Lower bounds from spin-reflection positivity for a C₁₂H₁₂ hydrocarbon with one hexagon in the Pariser–Parr–Pople model

The molecule is C₁₂H₁₂, with the SMILES C=CC=CC1=CC=CC(=C)C1=C. Its 12 carbons, numbered in that order, have one π orbital each, and the 12 bonds are 1–2–…–10, 11–12, 5–11 and 9–11. The Hamiltonian is H = −t Σ hᵢⱼ + U Σ nᵢ↑nᵢ↓ + Σ Vᵢⱼ(nᵢ − 1)(nⱼ − 1), where hᵢⱼ = Σσ (c†ᵢσ cⱼσ + h.c.) hops along a bond. Here t = 2.4 eV and U = 11.26 eV. The geometry is idealized as flat, with bonds of 1.4 Å, regular rings, radial bonds from the rings and 120° angles in the chains; 1–2–3–4, 2–3–4–5 and 3–4–5–11 are trans. The last sum has each pair of atoms once. At r Å apart, Vᵢⱼ is Ohno's form U/√(1 + (Ur/14.4)²) rounded to 0.01 eV, which at the shortest distances gives 7.59 eV at 1.40 Å, 5.25 eV at 2.425 Å and 4.68 eV at 2.80 Å.

E(M) is the lowest energy of this finite lattice model with 12 π electrons and Sᶻ = M, that is, with total spin at least M. We certify these energies and the spin gap.

Bounds are rounded outwards (lower ones down, upper ones up), unless marked ≈. Differences and percentages come from the printed numbers, and errors marked < are rounded up.

Atoms 1, 3, 5, 7, 9 and 12 form one sublattice, against six in the other, and we start from half the difference, M = 0. Exchange particles and holes for the down spins, with a sign on one sublattice. A state becomes a 924×924 matrix W, indexed by the occupations a of six up electrons and b of six down holes. H acts as L(W) = TW + WT + D∘W, where T is the spinless hopping, ∘ multiplies entries, and D(a, b) = ½Σᵢⱼ Vᵢⱼ(aᵢ − bᵢ)(aⱼ − bⱼ) with Vᵢᵢ = 11.26 eV. Moving one electron from atom 1 to 2 costs D = 11.26 − 7.59 = 3.67 eV. The matrix V has no eigenvalue below 1.63 eV, so the cross term −a·Vb is minus a Gram matrix.

Replacing a Hermitian W by |W| can't raise that term and changes no other, so some lowest state has W₀ ⪰ 0 (Lieb). If W ≻ 0 and L(W) ⪰ eW, then E(0) tr(W₀W) = tr(W₀L(W)) ≥ e tr(W₀W). This matrix form of Barta's bound needs only 924×924 factorizations for 853,776 amplitudes. The Hückel levels are ±5.5032, ±4.1111, ±3.1565, ±3.0405, ±1.5503 and ±0.5677 eV. W = 1 has L(W) = 2T, so the lowest six give e ≈ 2×(−17.9293) = −35.8586 eV. The best determinant found gives −23.70500 eV and a converged Lanczos vector −25.46157 eV. Errors below are measured from the latter, as shares of the correlation energy between the two, 1.75657 eV.

The matrix exp(−βT) is a projected spin-density-wave state, and multiplying its entries by exp(−gD), a Jastrow factor, keeps it positive (β and g are in 1/eV). With tr W² = 1 and δ = 10⁻⁷ added to the diagonal, the largest e and the Rayleigh quotient bracket E(0) (a dash is below −100):

β | g = 0 | g = 0.02 | g = 0.05 | g = 0.07 | g = 0.1
0.3 | [−35.5, −22.9] | [−28.3, −22.6] | [−27.6, −21.9] | [−27.9, −21.4] | [−28.5, −20.3]
0.5 | [–, −24.2] | [−72, −24.48] | [−29.0, −24.56] | [−26.6, −24.4] | [−27.3, −23.9]
0.7 | [–, −24.0] | [–, −24.59] | [−43, −25.03] | [−28.8, −25.10] | [−27.3, −24.93]
1.5 | [–, −23.3] | [–, −24.1] | [−75, −24.85] | [−58, −25.13] | [−45, −25.25]
3 | [–, −23.0] | [–, −23.8] | [–, −24.62] | [–, −24.94] | [–, −25.12]
10 | [–, −22.9] | [–, −23.7] | [–, −24.57] | [–, −24.89] | [–, −25.08]

The best lower bound here, at β = 0.5 and g = 0.07, errs by 65%, and the best upper bound, at β = 1.5 and g = 0.1, by 12%. The latter state's own lower bound is worse than that of W = 1. Lanczos vectors grown from W = 1 needn't be positive, so δ is tuned for their lower bounds.

steps | least eigenvalue of W | δ | E(0) ≥ | error | E(0) ≤ | error
4 | −0.04 | 0.1 | −30.73 | 300% | −20.012 | 310%
8 | −0.01 | 0.1 | −27.10 | 93% | −24.813 | 37%
12 | −0.005 | 0.1 | −28.55 | 176% | −25.384 | 4.4%
16 | −8×10⁻⁴ | 0.01 | −27.27 | 103% | −25.4553 | 0.36%
24 | −7×10⁻⁵ | 0.001 | −26.05 | 33% | −25.46151 | 0.0034%
32 | −7×10⁻⁶ | 10⁻⁴ | −25.506 | 2.5% | −25.46157 | <0.0006%

After 97 Lanczos steps, W's eigenvalues begin 0.868, 0.318, 0.208, 0.141 and 0.131, and 20 of the 924 are below 10⁻⁷. With δ = 10⁻⁹ it proves −25.46158 ≤ E(0) ≤ −25.46157 eV, in 7.7 s. Other sectors go the same way.

M | size of W | free electrons | E(M) ≥ | E(M) ≤ | E(M) − E(M − 1)
0 | 924 | −35.8586 | −25.4616 | −25.4615 | –
1 | 792 | −34.7232 | −24.6065 | −24.6064 | [0.8550, 0.8552]
2 | 495 | −31.6226 | −22.4216 | −22.4215 | [2.1848, 2.1850]
3 | 220 | −25.5416 | −18.0182 | −18.0181 | [4.4033, 4.4035]
4 | 66 | −19.2286 | −13.1155 | −13.1154 | [4.9026, 4.9028]
5 | 12 | −11.0064 | −7.4421 | −7.4420 | [5.6733, 5.6735]
6 | 1 | 0.0000 | 0.0000 | 0.0000 | [7.4420, 7.4421]

So the ground state is a singlet, and the lowest state of higher spin is 0.8550 to 0.8552 eV above it, against 1.1354 eV for free electrons.